Handy–Bessis bounds for the asymmetric double well 0.5x⁸ − 2x⁶ + 2x⁵ − 0.5x³

A particle on the whole line has H = ½p² + V, with V = 0.5x⁸ − 2x⁶ + 2x⁵ − 0.5x³ and ħ = m = 1. V has a local minimum of −60.6 at x ≈ −2.04; a local minimum of −0.0423 at x ≈ 0.739; a local maximum of 0.00763 at x ≈ −0.330. Bound the lowest level, E₀.

Bounds, including derived ones, are rounded outwards (lower ones down, upper ones up). Widths come from the printed numbers.

The lowest state has no node, so μₜ = ∫xᵗψ dx are the moments of a positive measure. For a test function h, (H − E)h = R with
  R = −0.5h″ + (0.5x⁸ − 2x⁶ + 2x⁵ − 0.5x³ − E)h.
At E = E₀, ∫Rψ dx = 0. Taking h = xᵗ gives
  0.5μₜ₊₈ − 2μₜ₊₆ + 2μₜ₊₅ − 0.5μₜ₊₃ − Eμₜ − 0.5t(t − 1)μₜ₋₂ = 0
With μ₀ = 1, in terms of E, μ₁, μ₂, μ₃, μ₄, μ₅, μ₆ and μ₇,
  μ₈ = 2E + μ₃ − 4μ₅ + 4μ₆
  μ₉ = 2Eμ₁ + μ₄ − 4μ₆ + 4μ₇
  μ₁₀ = 2 + 8E + 2Eμ₂ + 4μ₃ − 15μ₅ + 16μ₆ − 4μ₇
  μ₁₁ = −8E + 6μ₁ + 8Eμ₁ − 4μ₃ + 2Eμ₃ + 4μ₄ + 16μ₅ − 31μ₆ + 16μ₇

Their Hankel matrix must be positive. For instance,
  μ₆μ₈ − μ₇² = 2Eμ₆ + μ₃μ₆ − 4μ₅μ₆ + 4μ₆² − μ₇² ≥ 0
Where that fails, some h has R > 0, which the integral above forbids at E₀. At E = −56,
  h = x⁴ + 8x³ + 23.6x² + 30.4x + 14.48
  h″ = 12x² + 48x + 47.2
  R = 0.5x¹² + 4x¹¹ + 9.8x¹⁰ + 1.2x⁹ − 23.96x⁸ − 14.1x⁷ + 27.84x⁶ + 17.16x⁵ + 40.8x⁴ + 440.76x³ + 1315.6x² + 1678.4x + 787.28
R is positive, with minimum 0.022 at x ≈ −2.05. As h > 0 too, the local energy E + R/h exceeds E, and E₀ > −56 (Barta).
At E = −45,
  h = x⁸ + 13x⁷ + 72x⁶ + 221.4x⁵ + 412.6x⁴ + 476.62x³ + 333.67x² + 130.441x + 22.3333
  h″ = 56x⁶ + 546x⁵ + 2160x⁴ + 4428x³ + 4951.2x² + 2859.72x + 667.34
  R = 0.5x¹⁶ + 6.5x¹⁵ + 34x¹⁴ + 86.7x¹³ + 88.3x¹² − 60.99x¹¹ − 222.065x¹⁰ − 98.8195x⁹ + 231.36665x⁸ + 785.158x⁷ + 3189.9054x⁶ + 9567.8316x⁵ + 17421.7795x⁴ + 19222.73335x³ + 12539.55x² + 4439.985x + 671.3285
R is positive, with minimum 0.0017 at x ≈ −1.80. Here h changes sign at x ≈ −2.36 and −1.58. Kept only where h < 0, so that hR < 0, the test function is a trial state of energy below E, so E₀ < −45.
The table has the best bounds found as more moments are used, each with an exactly checked h. Diagonalization guides the search for E. The interval's width is relative to the first excitation energy, E₁ − E₀ ≈ 21.8.

moments up to | matrix size | E₀ | width | seconds
x⁸ | 5 | ≥ −61 | — | 0.02
x¹⁰ | 6 | ≥ −61 | — | 0.02
x¹² | 7 | ≥ −54 | — | 0.03
x¹⁴ | 8 | [−52.2, −35] | 0.79 | 0.04
x¹⁶ | 9 | [−51.0, −45.7] | 0.24 | 0.04
x²⁰ | 11 | [−49.0, −47.5] | 0.069 | 0.06
x²⁴ | 13 | [−48.43, −48.02] | 0.019 | 0.09
x²⁸ | 15 | [−48.36, −48.242] | 0.0054 | 0.1
x³² | 17 | [−48.292, −48.257] | 0.0016 | 0.2
x⁴⁰ | 21 | [−48.2818, −48.2789] | 1.3×10⁻⁴ | 0.4

Any positive factor may multiply both the measure and the test function, which changes the recursion. With moments up to x²⁰, and factors scaled to the diagonalized state's size:

factor | E₀ | width
exp(−0.03x²) | [−49.0, −47.4] | 0.073
exp(−0.06x²) | [−49.0, −47.3] | 0.078
exp(−0.16x²) | [−48.9, −47.1] | 0.083
exp(−0.003x⁴) | [−49.0, −47.4] | 0.073
exp(−0.008x⁴) | [−48.9, −47.4] | 0.069
exp(−0.02x⁴) | [−48.74, −47.3] | 0.066

With the factor exp(−0.02x⁴),
  R = −0.5h″ + 0.08x³h′ + (0.5x⁸ − 2.0032x⁶ + 2x⁵ − 0.5x³ + 0.12x² − E)h
  0.5μₜ₊₈ − 2.0032μₜ₊₆ + 2μₜ₊₅ − 0.5μₜ₊₃ + 0.04(2t + 3)μₜ₊₂ − Eμₜ − 0.5t(t − 1)μₜ₋₂ = 0
At E = −53,
  h = x⁶ + 10x⁵ + 42x⁴ + 96.7x³ + 131.5x² + 101.57x + 34.84
  h′ = 6x⁵ + 50x⁴ + 168x³ + 290.1x² + 263x + 101.57
  h″ = 30x⁴ + 200x³ + 504x² + 580.2x + 263
  R = 0.5x¹⁴ + 5x¹³ + 18.9968x¹² + 30.318x¹¹ + 1.6156x¹⁰ − 59.42444x⁹ − 57.0008x⁸ + 43.734976x⁷ + 156.478512x⁶ + 568.742x⁵ + 2197.035x⁴ + 5027.994x³ + 6721.6808x² + 5093.11x + 1715.02
R is positive, with minimum 0.011 at x ≈ −2.04. Also h > 0, so E₀ > −53.
At E = −46.2,
  h = x⁸ + 14x⁷ + 84.7x⁶ + 289.3x⁵ + 610.48x⁴ + 815.68x³ + 674.692x² + 316.377x + 64.5347
  h′ = 8x⁷ + 98x⁶ + 508.2x⁵ + 1446.5x⁴ + 2441.92x³ + 2447.04x² + 1349.384x + 316.377
  h″ = 56x⁶ + 588x⁵ + 2541x⁴ + 5786x³ + 7325.76x² + 4894.08x + 1349.384
  R = 0.5x¹⁶ + 7x¹⁵ + 40.3468x¹⁴ + 118.6052x¹³ + 163.56896x¹² − 2.78576x¹¹ − 313.207536x¹⁰ − 287.651676x⁹ + 264.4543356x⁸ + 1207.6135936x⁷ + 4249.38928896x⁶ + 13157.0282x⁵ + 26964.40126x⁴ + 34822.42405x³ + 27515.634564x² + 12169.5774x + 2306.81114
R is positive, with minimum 1.9×10⁻⁴ at x ≈ −2.21. Here h changes sign at x ≈ −2.38 and −1.56, so E₀ < −46.2.

moments up to | E₀ with this factor | width | seconds
x⁸ | ≥ −61 | — | 0.01
x¹⁰ | [−60, 4] | 2.9 | 0.03
x¹² | [−55, −0.7] | 2.5 | 0.03
x¹⁴ | [−51.3, −33] | 0.84 | 0.04
x¹⁶ | [−51.0, −46.4] | 0.21 | 0.05
x²⁰ | [−48.74, −47.3] | 0.066 | 0.07
x²⁴ | [−48.46, −48.12] | 0.016 | 0.1
x²⁸ | [−48.330, −48.234] | 0.0044 | 0.1
x³² | [−48.294, −48.266] | 0.0013 | 0.2
x⁴⁰ | [−48.2818, −48.2797] | 9.6×10⁻⁵ | 0.4

Let E* be the lowest level for V = 0.5x⁸ − 2x⁶ + x⁵ − 0.5x³. With test functions exp(−0.02x⁴) h,
  R = −0.5h″ + 0.08x³h′ + (0.5x⁸ − 2.0032x⁶ + x⁵ − 0.5x³ + 0.12x² − E)h
  0.5μₜ₊₈ − 2.0032μₜ₊₆ + μₜ₊₅ − 0.5μₜ₊₃ + 0.04(2t + 3)μₜ₊₂ − Eμₜ − 0.5t(t − 1)μₜ₋₂ = 0
  μ₈ = (1250E − 150μ₂ + 625μ₃ − 1250μ₅ + 2504μ₆)/625
  μ₉ = (1250Eμ₁ − 250μ₃ + 625μ₄ − 1250μ₆ + 2504μ₇)/625
At E = −26.3,
  h = x⁴ + 7.6x³ + 21.2x² + 25.75x + 11.59
  h′ = 4x³ + 22.8x² + 42.4x + 25.75
  h″ = 12x² + 45.6x + 42.4
  R = 0.5x¹² + 3.8x¹¹ + 8.5968x¹⁰ − 1.34932x⁹ − 29.07284x⁸ − 30.8824x⁷ − 0.827088x⁶ + 3.726x⁵ + 19.361x⁴ + 199.235x³ + 552.9508x² + 654.425x + 283.617
R is positive, with minimum 0.030 at x ≈ −1.91. Also h > 0, so E* > −26.3.
Moments up to x⁴⁰ put E* in [−21.1517, −21.1488], and E* − E₀ in [27.128, 27.133].